Boundary terms in a cluster bound for the spinless t–V model on the triangular lattice at n = 1/2

Spinless fermions move on an infinite two-dimensional lattice. The bond vectors, in the lattice basis, are (1,0), (0,1), (1,1). Each site has six bonds.

  H = Σ_bonds [−t T_ij + V q_i q_j],

with T_ij = c†_i c_j + h.c. and q_i = n_i − ½. Here t = 1 and V = 0.5. There are n = 1/2 fermions per site, and e is the ground-state energy per site.

Take the cluster 00 01 02 10 11 12 22, with sites numbered 1 to 7 in that order. Sites are named by position, so 10 is the site at (1,0). Which equalities between the means of equivalent operators raise its lower bound on e most, once the weights of H's own terms are optimized?

Bounds are rounded outwards (lower ones down, upper ones up). Gaps and percentages come from the printed numbers.

Averaging a ground state over the lattice's symmetries keeps its energy and gives equivalent terms equal means. So if a cluster operator h has the same total coefficient, for each type of term, as one cell of H − μ Σ q_i, then e = ⟨h⟩, which is at least the lowest level λ of h over all sectors of particle number. Each bound has its own best μ, and a cluster's means refer to a mixture of the lowest states of h with the right density. The cluster has the bonds 12 14 15 23 25 26 36 45 56 57 67. Equal weights give
  h = −(3/11)(T_12 + T_14 + T_15 + T_23 + T_25 + T_26 + T_36 + T_45 + T_56 + T_57 + T_67) + (3/22)(q_1 q_2 + q_1 q_4 + q_1 q_5 + q_2 q_3 + q_2 q_5 + q_2 q_6 + q_3 q_6 + q_4 q_5 + q_5 q_6 + q_5 q_7 + q_6 q_7) − μ[(1/7)(q_1 + q_2 + q_3 + q_4 + q_5 + q_6 + q_7)],
and e ≥ −1.4691 at μ ≈ 1.10. The largest sector has 35 states. Some of the means that should agree are (uncertified)
  T_12 0.535, T_14 0.501, T_15 0.460, T_23 0.526, T_25 0.213, T_26 0.317, T_36 0.548, T_45 0.428, T_56 0.326, T_57 0.586, T_67 0.604;
  q_1 q_2 −0.079, q_1 q_4 −0.075, q_1 q_5 −0.048, q_2 q_3 −0.074, q_2 q_5 −0.016, q_2 q_6 −0.028, q_3 q_6 −0.086, q_4 q_5 −0.062, q_5 q_6 −0.015, q_5 q_7 −0.099, q_6 q_7 −0.102;
  q_1 −0.042, q_2 0.010, q_3 0.067, q_4 0.095, q_5 −0.122, q_6 −0.098, q_7 0.091.
The optimized weights, at μ = 1.46, round to
  h = −0.33 T_12 − 0.23 T_14 − 0.34 T_15 − 0.27 T_23 − 0.53 T_25 − 0.4 T_26 − 0.24 T_36 − 0.28 T_45 − 0.35 T_56 − 0.02 T_57 − 0.01 T_67 + 0.1 q_1 q_2 + 0.26 q_1 q_5 − 0.01 q_2 q_3 + 0.25 q_2 q_5 + 0.16 q_2 q_6 + 0.04 q_3 q_6 + 0.01 q_4 q_5 + 0.33 q_5 q_6 + 0.22 q_5 q_7 + 0.14 q_6 q_7 − 0.19 q_1 − 0.41 q_2 − 0.08 q_3 − 0.07 q_4 − 0.43 q_5 − 0.25 q_6 − 0.03 q_7.
With 0, 1, 2, … fermions the lowest levels are about 1.10, −0.72, −1.26, −1.336, −1.340, −1.326, −1.01, −0.36. The proved minimum gives e ≥ −1.3397. A separate certificate, not shown, has less rounded coefficients, and its own minimum over all particle numbers gives −1.3370.

Upper bounds come from trial states. Uncorrelated sites, filled at random, have energy 0. A Hartree–Fock state with about equal densities on all sites gives e ≤ −1.0288. Separate strips holding 8/9 of the bonds, in matrix-product states of bond dimension 50, give e ≤ −0.9397. A gap is the distance from a lower bound to −1.0288, relative to the energy 1.0288 gained over the uncorrelated sites.

If operators F and G are equivalent in the lattice, a multiple of F − G may be added to h, and the best one forces ⟨F⟩ = ⟨G⟩. For the five types of operator whose means disagree most, among simple ones on up to three orbitals, imposing just the most violated relation gives
  T_47 − T_16, with mean 0.505: e ≥ −1.3010;
  T_13 − T_37, with mean 0.333: e ≥ −1.3251;
  q_6 T_12 − q_7 T_45, with mean 0.122: e ≥ −1.3249;
  q_6 T_13 − q_4 T_17, with mean 0.113: e ≥ −1.3273;
  q_7 T_14 − q_1 T_67, with mean 0.112: e ≥ −1.3282.
Each step below makes such trials and keeps the best, reoptimizing all coefficients. An arrow is a translation, and ~ another symmetry.
step | F | G | their sites | ⟨F⟩, ⟨G⟩ before | both after | lower bound | its rise as a share of the starting gap
1 | T_47 | T_16 | 10 22 → 00 12 | 0.052, −0.453 | −0.308 | −1.3010 | 12%
2 | T_13 | T_37 | 00 02 ~ 02 22 | −0.198, −0.595 | −0.355 | −1.2812 | 6.4%
3 | T_46 | T_13 | 10 12 → 00 02 | −0.193, −0.355 | −0.273 | −1.2772 | 1.3%
4 | T_24 | T_27 | 01 10 ~ 01 22 | −0.167, −0.290 | −0.219 | −1.2712 | 1.9%
5 | T_46 | T_17 | 10 12 ~ 00 22 | −0.227, −0.400 | −0.252 | −1.2646 | 2.1%
6 | T_27 | T_35 | 01 22 ~ 02 11 | −0.199, −0.282 | −0.233 | −1.2600 | 1.5%
7 | q_7 T_15 | q_6 T_45 | 22 00 11 ~ 12 10 11 | 0.107, 0.027 | 0.046 | −1.2578 | 0.7%
8 | q_3 T_26 | q_6 T_57 | 02 01 12 → 12 11 22 | −0.051, −0.101 | −0.066 | −1.2558 | 0.6%
9 | q_3 T_15 | q_1 T_67 | 02 00 11 ~ 00 12 22 | −0.001, −0.073 | −0.045 | −1.2551 | 0.2%
10 | T_47 | T_35 | 10 22 ~ 02 11 | −0.193, −0.234 | −0.220 | −1.2543 | 0.3%
11 | q_7 T_12 | q_3 T_57 | 22 00 01 ~ 02 11 22 | −0.011, −0.065 | −0.045 | −1.2537 | 0.2%
12 | q_1 q_3 | q_3 q_7 | 00 02 ~ 02 22 | 0.0001, −0.054 | −0.009 | −1.2531 | 0.2%

Optimizing the weights of H's terms imposes 26 relations and gives −1.3370. Whole families add to that:
family | more relations | lower bound | share of that gap closed
+ T_ij | 7 | −1.2589 | 25%
+ q_k q_i q_j | 26 | −1.3117 | 8.2%
+ q_i q_j | 7 | −1.3210 | 5.2%
+ the families on up to two orbitals together | 14 | −1.2576 | 26%
The single families' largest mismatches at the optimized weights are T_47 0.052 against T_16 −0.453; q_1 q_6 q_7 0.022 against q_1 q_4 q_7 −0.002; q_4 q_7 0.021 against q_1 q_6 −0.045.

Result: −1.2531 ≤ e ≤ −1.0288, a gap of 22%. The lower bound comes from step 12, by a separate certificate that is not shown.